Contact forces on a line: energy bounds for AAB, AAC and AABC with masses 1 : 2 : 6

Particles on a continuous line, at zero total momentum, have H = Σpᵢ²/2mᵢ − Σgᵢⱼ δ(xᵢ − xⱼ), with ħ = 1, masses m_A = 1, m_B = 2 and m_C = 6, and couplings g_AA = 1, g_AB = 2, g_AC = 2 and g_BC = 3. Like particles are bosons. Bound the bottom E of the spectrum of AAB, AAC and AABC, and test its stability.

Bounds given as decimals are rounded outwards (lower ones down, upper ones up), and decimal values of ε down. Percentages come from the printed numbers.

Pairs. If the kinetic energy is shared out as Σaᵢⱼpᵢⱼ², with pᵢⱼ conjugate to xᵢ − xⱼ, each attractive pair contributes at least −g²/4a. With μ the reduced mass, the naive a = 1/[2μ(N − 1)], for N particles, drops the pairs' overall motion, and Hall and Post's a = (mᵢ + mⱼ)/(2μΣm) does not. Their optimized version also mixes spectators' momenta into each pᵢⱼ (particles are numbered alphabetically). Percentages are gaps to the best upper bound, relative to its size.
For AAB, the attractive pairs AA and AB get a = (1/2, 3/8) and E ≥ −1/2 + 2 × (−8/3) = −35/6 (61%), or a = (1/2, 9/16) and E ≥ −1/2 + 2 × (−16/9) = −73/18 (12%). With p₁₂ = (p₁ − p₂)/2 and p₁₃ = (p₁ − p₃)/2 − (2/9)p₂, the shares can be a = (0.36105, 0.61247), rounded down, and E ≥ −3.958 (9.3%).
For AAC, the attractive pairs AA and AC get a = (1/2, 7/24) and E ≥ −1/2 + 2 × (−24/7) = −103/14 (64%), or a = (1/4, 49/96) and E ≥ −1 + 2 × (−96/49) = −241/49 (9.5%). With p₁₂ = (p₁ − p₂)/2 and p₁₃ = (p₁ − p₃)/2 − (1/3)p₂, the shares can be a = (0.31972, 0.48979), rounded down, and E ≥ −4.866 (8.3%).
For AABC, the attractive pairs AA, AB, AC and BC get a = (1/3, 1/4, 7/36, 1/9) and E ≥ −3/4 + 2 × (−4) + 2 × (−36/7) − 81/4 = −275/7 (105%), or a = (1/5, 9/40, 49/120, 4/15) and E ≥ −5/4 + 2 × (−40/9) + 2 × (−120/49) − 135/16 ≥ −23.48 (22%). With p₁₂ = (p₁ − p₂)/2, p₁₃ = (p₁ − p₃)/2 − (1/4)p₂ − (7/26)p₄, p₁₄ = (p₁ − p₄)/2 − (8/23)p₂ − (17/46)p₃ and p₃₄ = (p₃ − p₄)/2 − (1/6)(p₁ + p₂), the shares can be a = (0.2022, 0.3215, 0.3032, 0.2887), rounded down, and E ≥ −21.85 (14%).

Orderings. Cut space into the orderings of the particles, and split each contact's g into shares y and y′ for the two orderings that meet there. In one ordering, give the particles numbers u that step up by y from left to right. Completing the squares |∂ᵢΨ + 2mᵢuᵢΨ|², with Σmu shifted to 0, absorbs those shares and leaves the energy ε = −2[Σmu² − (Σmu)²/Σm], so E ≥ min ε. One choice is y = g/2. Another is Barta's, 2mᵢuᵢ = −∂ᵢ ln ψ for ψ = exp(−Σκᵢⱼ|xᵢ − xⱼ|) with κ = μg, and then ε is ψ's local energy. Mirror images are counted together.
For AAB, κ = 1/2 (AA) and 4/3 (AB).
ordering | ε for y = g/2 | 2mu from ψ | its ε
AAB | −27/8 | −11/6, −5/6, 8/3 | −137/36
ABA | −4 | −11/6, 0, 11/6 | −121/36
Halving is limited by ABA, where u = (0, 1, 2) and E ≥ −2[6 − 4²/4] = −4 (10%). Barta's choice is limited by AAB, and gives E ≥ −137/36 (5.1%).
For AAC, κ = 1/2 (AA) and 12/7 (AC).
ordering | ε for y = g/2 | 2mu from ψ | its ε
AAC | −79/16 | −31/14, −17/14, 24/7 | −4.169
ACA | −4 | −31/14, 0, 31/14 | −4.904
Halving is limited by AAC, where u = (0, 1/2, 3/2) and E ≥ −2[55/4 − (19/2)²/8] = −79/16 (9.9%). Barta's choice is limited by ACA, and gives E ≥ −4.904 (9.2%).
For AABC, κ = 1/2 (AA), 4/3 (AB), 12/7 (AC) and 9/2 (BC).
ordering | ε for y = g/2 | 2mu from ψ | its ε
AABC | −501/20 | −149/42, −107/42, −11/6, 111/14 | −15.62
AACB | −309/20 | −149/42, −107/42, −15/14, 43/6 | −22.48
ABAC | −116/5 | −149/42, −9/2, 5/42, 111/14 | −16.61
ABCA | −389/20 | −149/42, −9/2, 9/2, 149/42 | −19.34
ACAB | −84/5 | −149/42, −9/2, 37/42, 43/6 | −21.21
BAAC | −81/4 | −43/6, −37/42, 5/42, 111/14 | −18.48
Halving is limited by AABC, where u = (0, 1/2, 3/2, 3) and E ≥ −2[235/4 − (43/2)²/10] = −501/20 (30%). Barta's choice is limited by AACB, and gives E ≥ −22.48 (17%).

Best shares. Maximizing min ε, with y + y′ ≥ g at each contact, is a convex problem, whose solution is rounded here. The last column compares its multipliers with the orderings' probabilities in the best one-term trial state shown below, each rounded so that they add up to 1. For AAB:
ordering | y | ε | probability
AAB | 0.5, 1.048 | −3.620 | 0.594 / 0.579
ABA | 0.952, 0.952 | −3.626 | 0.406 / 0.421
So E ≥ −3.626, and with six decimals in y, E ≥ −3.6219 (0.050%, 0.05 s).
For AAC:
ordering | y | ε | probability
AAC | 0.5, 0.94 | −4.499 | 0.543 / 0.557
ACA | 1.06, 1.06 | −4.495 | 0.457 / 0.443
So E ≥ −4.499, and with six decimals in y, E ≥ −4.4966 (0.091%, 0.01 s).
For AABC:
ordering | y | ε | probability
AABC | 0.5, 0.806, 1.341 | −19.25 | 0.152 / 0.166
AACB | 0.5, 1.168, 1.659 | −19.26 | 0.212 / 0.200
ABAC | 0.747, 1.194, 0.709 | −19.27 | 0.116 / 0.125
ABCA | 0.741, 1.5, 1.291 | −19.26 | 0.297 / 0.296
ACAB | 1.264, 0.832, 1.259 | −19.26 | 0.160 / 0.150
BAAC | 1.253, 0.5, 0.736 | −19.26 | 0.063 / 0.063
So E ≥ −19.27, and with six decimals in y, E ≥ −19.257 (0.27%, 0.03 s).

Upper bounds. The state exp(−Σ c × gap between neighbours) is continuous if each rate c depends only on the two groups that the gap separates, and an ordering then has weight Π1/c, as does its mirror image.
For AAB, ψ has c = 11/6 (A|AB) and 8/3 (B|AA), and the weighted mean of its ε gives E ≤ −275/76. A sum of six such terms gives −3.6201 (0.2 s).
For AAC, ψ has c = 31/14 (A|AC) and 24/7 (C|AA), and the weighted mean of its unrounded ε gives E ≤ −4.488. Rates (2.2, 3.5) give −4.4914, and a sum of six such terms gives −4.4925 (0.1 s).
For AABC, ψ has c = 149/42 (A|ABC), 43/6 (B|AAC), 111/14 (C|AAB), 128/21 (AA|BC) and 169/21 (AB|AC), and the weighted mean of its unrounded ε gives E ≤ −19.14. Rates (3.5, 6.9, 8.3, 6.1, 8.1) give −19.188, and a sum of six such terms gives −19.205 (3.2 s).

Result. The same method bounds the fragments, whose energies are the break-up thresholds. For AAB, −3.6219 ≤ E ≤ −3.6201. The thresholds obey E(AB) ≥ −4/3 and E(AA) ≥ −1/4, so AAB is stable by at least 2.2. For AAC, −4.4966 ≤ E ≤ −4.4925. The thresholds obey E(AC) ≥ −12/7 and E(AA) ≥ −1/4, so AAC is stable by at least 2.7. For AABC, −19.257 ≤ E ≤ −19.205. The thresholds obey E(ABC) ≥ −12.120, E(BC) + E(AA) ≥ −7.000, E(AAC) ≥ −4.497 and E(AAB) ≥ −3.622, and the rest are no lower than the last, so AABC is stable by at least 7.0.